Weighted clusters for a Kitaev–Heisenberg-type model on the hyperoctagon lattice, K = (−1, −1, −1), J = 1

Spins 1/2 with Pauli matrices σ = (X, Y, Z) sit on the infinite hyperoctagon lattice (the cubic three-coordinated net (10,3)-a). Its 3D cell has eight sites (A1 to A4, B1 to B4), and B1(1,1,0) is B1 shifted by (1,1,0) cells. Each cell's twelve bonds form three symmetry classes:
class 1, K₁ = −1: x-bonds A1–B1, A2–B2, A3–B3, A4–B4; y-bonds A1–B2, A2–B1(1,1,0), A3–B4, A4–B3(−1,−1,0) (making chains)
class 2, K₂ = −1: z-bonds A1–A4(0,0,−1), A2–A3 (making dimers)
class 3, K₃ = −1: z-bonds B1–B2(0,−1,0), B3–B4(0,1,0) (making dimers)
H = Σ K σᵞᵢσᵞⱼ + J Σ σᵢ·σⱼ counts each bond once, with J = 1. Here γ is the bond's own axis. Bound the ground-state energy per site, e.

Bounds are rounded outwards (lower ones down, upper ones up), and a tiny safety margin can shift even round values. Unless stated otherwise, gaps and percentages come from the printed numbers.

Let k₁, k₂, k₃ be the means of ⟨σᵞσᵞ⟩ over each class and c₁, c₂, c₃ those of ⟨σ·σ⟩ over each class. Then e = −k₁ − 0.25 k₂ − 0.25 k₃ + c₁ + 0.25 c₂ + 0.25 c₃. A symmetry that permutes the bonds' axes permutes X, Y and Z with them, by a rotation that includes time reversal if the permutation is odd. One bond is diagonal in Bell states, with levels −2, 2, 0, 0. Term by term, e ≥ −(3/2) × 2 = −3.0000.

Any state bounds e from above. These repeat a unit along the given cell vectors, perhaps with commuting or disjoint gates on top, so that interval arithmetic can evaluate them on the infinite lattice.
optimized unit | repeated by | e ≤
eight unentangled spins | (1,0,0) (0,1,0) (0,0,1) | −1 + 10⁻⁶
eight spins with 12 commuting gates exp(−iθSᶻSᶻ), one a bond, in local axes | (1,0,0) (0,1,0) (0,0,1) | −1.2944
one 16-site cluster | (1,1,0) (1,−1,0) (0,0,1) | −1.3257
one 16-site cluster joined by four 4-site gates | (1,1,0) (1,−1,0) (0,0,1) | −1.4430

For Anderson's cluster bound, spread one cell's total couplings, −8 for k₁, −2 for k₂, −2 for k₃, 8 for c₁, 2 for c₂ and 2 for c₃, over the matching terms in a cluster, to make an operator W. Averaged over its symmetry copies, ⟨W⟩ = 8e in the ground state, so e ≥ λ/8 for its lowest eigenvalue λ. The weights can be tuned, and other terms added with weights that cancel over equivalent places, since neither changes that average. These are four of 32 clusters tried with tuned weights, each the best trade-off of bound and simplicity in its size range, except IV, picked as a weaker contrast:
I, a class-1 bond with its four neighbours: A1, B1, A2(−1,−1,0), A4(0,0,−1), B2(0,−1,0), B2
II, A1 with its three neighbours and four further sites: A1, A4(0,0,−1), B1, B2, A2, A2(−1,−1,0), B1(0,1,0), B2(0,−1,0)
III, a class-1 bond with its four neighbours and five further sites: A1, B1, A2(−1,−1,0), A4(0,0,−1), B2(0,−1,0), B2, A2(0,−1,0), A2, B2(−1,−1,0), A1(0,−1,0), A3(−1,−1,0)
IV, B1 with two of its three neighbours and eight further sites: B1, A1, A2(−1,−1,0), A4(0,0,−1), A3(−1,−1,0), B2, B2(−1,−1,0), A2, A1(−1,−1,0), B1(−1,0,0), B1(0,1,0)

The table has certified lower bounds on e, with the number of free weights in brackets. The gap is from a row's best bound to the best trial state's energy, relative to that energy's magnitude, 1.4430.
cluster | sites | bonds by class | equal weights | tuned weights | added pair terms | added four-site terms | gap | seconds
I | 6 | 3+1+1 | −1.7527 | −1.6906 (4) | −1.6765 (18) | −1.6765 (38) | 16% | 0.3
II | 8 | 4+1+2 | −1.7641 | −1.6319 (2) | −1.6135 (9) | not run | 12% | 0.3
III | 11 | 7+2+1 | −1.7058 | −1.5848 (14) | −1.5567 (103) | not run | 7.9% | 36
IV | 11 | 6+2+2 | −1.6862 | −1.6412 (4) | −1.5995 (30) | not run | 11% | 5
On III, tuned weights close 46% of the gap from −1.7058 and added pair terms 11%.

Number the sites of II from 1 to 8. Each row's terms share its weight evenly.
for | terms | equal weight | mean in a ground state of that W | tuned weight
k₁ | 1–3, 1–4 | −4 | −0.253 | −5.6
k₁ | 3–6, 4–5 | −4 | −0.822 | −2.4
k₂ | 1–2 | −2 | −0.829 | −2
k₃ | 3–8, 4–7 | −2 | −0.166 | −2
c₁ | 1–3, 1–4 | 4 | −0.927 | 5.9
c₁ | 3–6, 4–5 | 4 | −2.475 | 2.1
c₂ | 1–2 | 2 | −2.483 | 2
c₃ | 3–8, 4–7 | 2 | −0.911 | 2
Equal weights let c₁ be −2.475 on 3–6 but −0.927 on the equivalent 1–3. Tuning gives these two terms the weights 1.1 and 3.0, and both means become −1.565 in a mixture of the tuned W's lowest states. With these rounded weights, interval Cholesky factorization proves W ≥ −13.0553, so e ≥ −1.6320. The table's −1.6319 comes from a separate certificate, with the weights tuned to seven decimals.

That optimum still tells apart operators that the lattice makes equivalent. Added terms equalize the sets (a), (b) and (c) in turn, each the best of up to four tried, using three of the seven further free weights.
set | added terms | mean just before its turn | weight
(a) | X₁X₇, Y₁Y₈ | 0.339 | −1.23
(a) | X₆X₈, Y₅Y₇ | 0.586 | 1.23
(b) | X₃X₈, Y₄Y₇ | −0.541 | 1.23
(b) | X₄X₇, Y₃Y₈ | −0.589 | −1.23
(c) | Z₁Z₇, Z₁Z₈ | 0.252 | −0.62
(c) | Z₅Z₇, Z₆Z₈ | 0.367 | 0.62
The eight earlier weights are now −5.5, −2.5, −2, −2, 5.74, 2.26, 2, 2. With this rounding, W ≥ −12.9332, so e ≥ −1.6167, a gain of 0.0153. With unrounded weights, the three steps bring 41%, 32% and 27% of the gain. The table's −1.6135 comes from a separate certificate, with all nine free weights tuned to seven decimals.

The best lower bound is the table's entry for III with added pair terms, whose certificate isn't printed. So −1.5567 ≤ e ≤ −1.4430, which is 0.4430 to 0.5567 below the unentangled state's −1. Diagonalizing 16 sites with periods (1,1,0) (1,−1,0) (0,0,1) gives an uncertified −1.5385.
uncertified mean | optimum of cluster III | best trial state | difference × coefficient in e
k₁ | −0.4900 | −0.2981 | −0.1919
k₂ | −0.3599 | −0.7399 | 0.0950
k₃ | −0.3947 | −0.7390 | 0.0861
c₁ | −1.5238 | −1.2902 | 0.2336
c₂ | −1.4574 | −1.6409 | −0.0459
c₃ | −1.3887 | −1.6420 | −0.0633
The last column adds up to 0.1136, which differs from cluster III's gap of 0.1137 owing to rounding.

Retuning cluster III, without added terms, at other values of J gives these bounds, beside some of its uncertified means:
J | e ≥ | c₁ | c₂ | c₃
0.25 | −0.7178 | 0.07 | 0.34 | 0.16
0.5 | −0.7501 | −0.35 | −0.31 | −0.31
0.75 | −1.0371 | −1.19 | −1.76 | −1.58
1.25 | −2.1552 | −1.52 | −1.59 | −1.49
1.5 | −2.7309 | −1.53 | −1.61 | −1.50
2 | −3.8880 | −1.53 | −1.63 | −1.51
Used as a trial state at another J, the original ground state has energy e + (c₁ + 0.25 c₂ + 0.25 c₃)(J − 1), which can't be below that row's bound. Since e ≤ −1.4430, J = 2 gives c₁ + 0.25 c₂ + 0.25 c₃ ≥ (−3.8880 + 1.4430)/1 ≥ −2.445 and J = 0.75 gives c₁ + 0.25 c₂ + 0.25 c₃ ≤ (−1.0371 + 1.4430)/(−0.25) ≤ −1.623.